Spin conditions in density-matrix bounds: P₂⁺ at 4 Å, (5e, 6o)

The bond is stretched from 1.98 to 4 Å. H is the Coulomb Hamiltonian of 5 electrons in the 6 natural orbitals of a ²Ag CASSCF/cc-pVDZ solution, with 12 inner orbitals (4 ag, 1 b₂g, 1 b₃g, 4 b₁u, 1 b₂u, 1 b₃u) kept full. This finite model is defined by its integrals in double precision, and its lower bounds say nothing about the continuum.

Orbitals (D2h labels; main atomic weights):
1 (b₂u), 2 (b₃u): π; P 3p 100%
3 (b₂g), 4 (b₃g): π*; P 3p 100%
5 (ag): σ; P 3p 99%
6 (b₁u): σ*; P 3p 100%

The determinant Φ with occupations |220010⟩ and unpaired spins up lies at −680.7169 hartree. E is H's lowest doublet eigenvalue, in millihartree (mEh) from there, and −E will be called the correlation energy. How much does each way of imposing the spin tighten the lower bound, and can the bounds order the doublet and the quartet of this H?

Energy bounds are rounded outwards (lower ones down, upper ones up). The gaps and percentages that follow come from the printed numbers.

⟨H⟩ is linear in the one- and two-electron density matrices (the moments), so its minimum under conditions that every state obeys is a lower bound, here certified in interval arithmetic. The minimizing moments are called the optimum. With annihilators a, occupations n = a†a and their total N, ⟨B†B⟩ ≥ 0 for any linear combination B of monomials aa (D), a†a† (Q) or a†a (G). For aaa (T1) or a†aa (T2), the three-electron terms cancel in ⟨B†B + BB†⟩ ≥ 0. T2′ is ⟨B†B + CC†⟩ ≥ 0, where C is of type a†aa and B adds single annihilators to it.

Full CI (27 ²Ag functions) gives a state Ψ with the leading weights |111110⟩ 0.215, |220010⟩ 0.191, |202010⟩ 0.162, |020210⟩ 0.162, |002210⟩ 0.138, |211001⟩ 0.036 and occupations 1.058, 1.058, 0.941, 0.941, 0.868, 0.132. With such a weight, Φ may lie well above the Hartree–Fock determinant, which would make relative gaps look smaller. Another doublet lies only about 13 mEh higher, so an optimum may resemble a mixture of states more than Ψ. Ψ proves E ≤ −335.3 and is numerically exact, so a lower bound's gap to that is its own slack. The lowest quartet (⁴B₁u, led by |211010⟩ 0.253, |120110⟩ 0.253) is at most −340.3 and the lowest sextet (⁶Ag, led by |111110⟩ 1.00) is at most −344.8.

With only ⟨X(N − 5)⟩ = 0, for X = 1 or a†a, every spin is admitted. ⟨X(S_z − 1/2)⟩ = 0 admits every S ≥ 1/2. ⟨S²⟩ = 3/4 can also be put on spin-averaged moments. One can also fix ⟨S²⟩ together with any S_z of the doublet. In the top component, S_z = 1/2, which is Ψ's and has 3 ↑ and 2 ↓ electrons, ⟨S₋S₊⟩ = 3/4 − 1/2×3/2 = 0, so ⟨XS₊⟩ = 0 as well.

Lower bounds on E, with gaps over the correlation energy:
imposed | moments | DQG | DQG+T1 | DQG+T1+T2′ | seconds | ⟨S²⟩ at DQG
no spin | 75 | −379.9 (13%) | −378.5 (13%) | −376.7 (12%) | 0.1/0.2/0.4 | 4.65
S², averaged | 75 | −378.7 (13%) | −378.1 (13%) | −376.4 (12%) | 0.1/0.2/0.4 | 0.75
S_z = 1/2 alone | 162 | −379.6 (13%) | −378.0 (13%) | −376.5 (12%) | 0.2/0.3/1.1 | 4.57
S², S_z = 1/2, S₊ | 162 | −376.8 (12%) | −376.3 (12%) | −375.6 (12%) | 0.2/0.3/1 | 0.75

The top component closes 4.4% of the averaged DQG gap.

With S_z = 1/2 alone, the DQG optimum breaks ⟨XS₊⟩ = 0 for X = a†₅↓a₅↑.
term of XS₊ | Ψ | that optimum
a†₁↑a†₅↓a₅↑a₁↓ | 0.001 | 0.178
a†₂↑a†₅↓a₅↑a₂↓ | 0.001 | 0.178
a†₃↑a†₅↓a₅↑a₃↓ | −0.001 | 0.151
a†₄↑a†₅↓a₅↑a₄↓ | −0.001 | 0.151
n₅↓ − n₅↑n₅↓ | 0.000 | 0.254
a†₅↓a†₆↑a₆↓a₅↑ | 0.000 | 0.000
sum | 0.000 | 0.912

Even in the top component, the DQG optimum violates T1, for example on orbitals 2 [π], 5 [σ] and 6 [σ*]. For B = a₆↓a₅↑a₂↑ (braces are anticommutators), {B†, B} = n₂↑n₅↑n₆↓ + (1−n₂↑)(1−n₅↑)(1−n₆↓) = 1 − n₂↑ − n₅↑ − n₆↓ + n₂↑n₅↑ + n₂↑n₆↓ + n₅↑n₆↓ has the mean 0.018 in Ψ, but −0.038 in that optimum. Alone, this inequality gains next to nothing.

There too, the DQG optimum violates T2, for example on orbitals 2 [π], 3 [π*] and 5 [σ]. For B = a†₅↓a₃↓a₂↑, {B†, B} = n₂↑n₃↓(1−n₅↓) + (1−n₂↑)(1−n₃↓)n₅↓ = n₅↓ + n₂↑n₃↓ − n₂↑n₅↓ − n₃↓n₅↓ has the mean 0.051 in Ψ, but −0.061 in that optimum. Alone, this inequality gains next to nothing.

With averaged moments, the DQG optimum violates T1, for example on orbitals 5 [σ] and 6 [σ*]. For B = a₆↑a₅↓a₅↑, {B†, B} = n₅↑n₅↓n₆↑ + (1−n₅↑)(1−n₅↓)(1−n₆↑) = 1 − n₅↑ − n₅↓ − n₆↑ + n₅↑n₅↓ + n₅↑n₆↑ + n₅↓n₆↑ has the mean 0.066 in the averaged Ψ, but −0.046 in that optimum.

The quartet is bounded with averaged moments and ⟨S²⟩ = 15/4. With the top component's bounds and the two trial energies, that encloses its height above the doublet.
conditions | quartet ≥ | at least | at most
DQG | −379.8 | −379.8 − (−335.3) = −44.5 | −340.3 − (−376.8) = 36.5
DQG+T1 | −378.5 | −378.5 − (−335.3) = −43.2 | −340.3 − (−376.3) = 36.0
DQG+T1+T2′ | −376.7 | −376.7 − (−335.3) = −41.4 | −340.3 − (−375.6) = 35.3
No rung decides the order.